Bazley's bounds for two anyons with statistics parameter 2/5 in a trap, with inverse-quartic repulsion

Two anyons in a plane gain the phase exp(iπα), α = 2/5, on exchange, and their wavefunction vanishes at contact. They have H = ½(p₁² + p₂² + r₁² + r₂²) + V in oscillator units, with V = 5/r⁴ at distance r. E is the lowest level with relative angular momentum −2 + α and an unexcited centre of mass.

Bounds are rounded outwards (lower ones down, upper ones up). Gaps and other percentages come from the printed numbers.

Write the state as f(r) times the free r^(8/5) exp(−r²/4). On f, H = 18/5 + K + V, and means ⟨…⟩ have the weight r^(21/5) exp(−r²/2). Here Krᵏ = k rᵏ − k(k + 16/5) rᵏ⁻², so Kr² = −52/5 + 2r². ⟨Krᵏ⟩ = 0 gives ⟨r⁻⁴⟩ = 25/96, ⟨r⁻²⟩ = 5/16, ⟨r²⟩ = 26/5, ⟨r⁴⟩ = 936/25, ⟨r⁶⟩ = 43056/125 and ⟨r⁸⟩ = 2411136/625.

K has eigenfunctions f₀ = 1 and f₁ = 1 − (5/26)r², at 0 and 2, and ⟨f₁²⟩ = ⟨1 − (5/13)r² + (25/676)r⁴⟩ = 1 − 2 + 18/13 = 5/13. If P projects on the first n, Schwarz's inequality gives Bazley's V ≥ P(PV⁻¹P)⁻¹P. K plus this smaller operator is an n × n matrix with all other levels untouched, so its levels are lower bounds. V⁻¹ = r⁴/5 needs
⟨f₀|r⁴|f₀⟩ = ⟨r⁴⟩ = 936/25
⟨f₀|r⁴|f₁⟩ = ⟨r⁴ − (5/26)r⁶⟩ = 936/25 − 1656/25 = −144/5
⟨f₁|r⁴|f₁⟩ = ⟨r⁴ − (5/13)r⁶ + (25/676)r⁸⟩ = 936/25 − 3312/25 + 46368/325 = 3096/65.
Normalized, V⁻¹ ≈ [[7.488, −9.288], [−9.288, 24.77]], which is inverted before rounding.
n = 1 gives the level 5/(936/25) ≈ 0.134 < 2, so E − 18/5 ≥ 0.133.
For n = 2, inverting and adding K gives [[0.2497, 0.0936], [0.0936, 2.0755]], with lowest eigenvalue 1.1626 − √(0.9129² + 0.0936²) ≈ 0.245 < 4, so E − 18/5 ≥ 0.244.

From above, ⟨1/r⁴ − (5/26)/r²⟩ = 25/96 − 25/416 = 125/624 and ⟨1/r⁴ − (5/13)/r² + 25/676⟩ = 25/96 − 25/208 + 25/676 = 2875/16224 give the Ritz matrix [[1.302, 1.615], [1.615, 4.304]], with lowest eigenvalue 2.803 − √(1.501² + 1.615²) ≈ 0.598. Here are the bounds on E − 18/5, with gaps relative to V's shift of this level, about 0.469.
n | lower | upper | gap
1 | 0.133 | 1.303 | 249%
2 | 0.244 | 0.599 | 76%
4 | 0.371 | 0.496 | 27%
8 | 0.447 | 0.472 | 5.3%
16 | 0.4673 | 0.4696 | 0.49%
32 | 0.46905 | 0.46934 | 0.062%
The last step divides the gap by 0.49/0.062 ≈ 7.9, and 25% of the rest is the lower bound's, measured from the middle of the final enclosure. Inner projections and Rayleigh–Ritz on 24 powers of r, odd ones included (0.25 s), give 0.46912128 ≤ E − 18/5 ≤ 0.46912168. Altogether 4.06912128 ≤ E ≤ 4.06912168.